Temple and Schur bounds for Ni₄ as a centred triangle

All 4 sites are Ni²⁺ (s = 1). H = Σ J Sᵢ·Sⱼ over 6 bonds (model values, cm⁻¹):
J = 22 on 1–3
J = 20 on 1–4
J = 16 on 1–2
J = 4 on 2–3, 2–4, 3–4
Bound E(S), the lowest energy of total spin S, and find the ground state's spin.

Bounds are rounded outwards (lower ones down, upper ones up), and the squared elements w and the terms of Schur's sum are rounded up. Errors and differences come from the printed numbers.

With S(…) summing spins, H is H₀ = 4 S₂·S₄ + 4 S(2,4)·S₃ + 20 S₁·S(2,3,4) plus V = −4 S₁·S₂ + 2 S₁·S₃. If S(2,4) and S(2,3,4) have spins a and b, H₀ has Kambe's levels ε = −8 b(b+1) + 10 S(S+1) − 32. Piece by piece,
  −4 S₁·S₂ ≥ −4×1×1 = −4
  2 S₁·S₃ ≥ −2×1×(1 + 1) = −4
So V ≥ −4 − 4 = −8.

By Weyl, a sector's nth level is at least its nth ε − 8; ρ is this bound for n = 2. Its first Kambe state has ⟨H⟩ = η ≥ E, where each bond of V adds J × projection factors × the dot product of the groups it joins. V's squared elements w to other states follow from 6j symbols, and only nonzero ones are listed. Temple gives E ≥ η − Σw/(ρ − η) if η < ρ. The Schur complement gives E ≥ L if L < ρ and Σ w/(ε − 8 − L) ≤ η − L.

S = 2, 6 multiplets: (a, b) = (2, 3) at ε = −68, (1, 2) at −20, (2, 2) at −20, (0, 1) at 12, …
  η = −68 − 4×(1/3)×(−4) + 2×(1/3)×(−4) = −196/3, between −65.3334 and −65.3333, and ρ = −28.
  To (1, 2) at −20: w = 4²×7/15 < 7.467
  To (2, 2) at −20: w = (−4 − 2×2)²×7/45 < 9.956
  Temple: E ≥ −65.3334 − 17.423/37.3333 ≥ −65.801.
  Schur: L = −65.795 works, as 7.467/37.795 + 9.956/37.795 ≤ 0.1976 + 0.2635 = 0.4611 ≤ 0.4616.

S = 1, 6 multiplets: (a, b) = (1, 2) at ε = −60, (2, 2) at −60, (0, 1) at −28, (1, 1) at −28, …
  η = −60 − 4×(1/4)×(−3) + 2×(1/2)×(−3) = −60. The lowest ε is degenerate, so Weyl's E ≥ −68 stands.

Diagonalization certifies −65.71692 ≤ E(2) ≤ −65.71691. Errors from that upper end, relative to η − E ≈ −65.3333 + 65.71691 = 0.38361, with Schur and Ritz keeping the lowest Kambe states exactly:
  Weyl: ≥ −76 (2681%)
  Temple: ≥ −65.801 (22%)
  1 state: ≥ −65.795 (20%), ≤ −65.3333 (100%)
  3 states: ≥ −65.71748 (0.15%), ≤ −65.7129 (1.0%)
Second-order perturbation theory, −65.3333 − 7.467/48 − 9.956/48 ≈ −65.696, is too high by 5.5% of η − E.

For other spins Weyl gives E(0) ≥ −56 from (0, 1), E(3) ≥ −16 from (2, 3), E(4) ≥ 64 from (2, 3). That leaves S = 1 and 2 open. With every sector diagonalized, E(2) ≤ −65.71691 and any other spin has E ≥ −61.2789, so 2 is lowest, by at least 4.43801 cm⁻¹.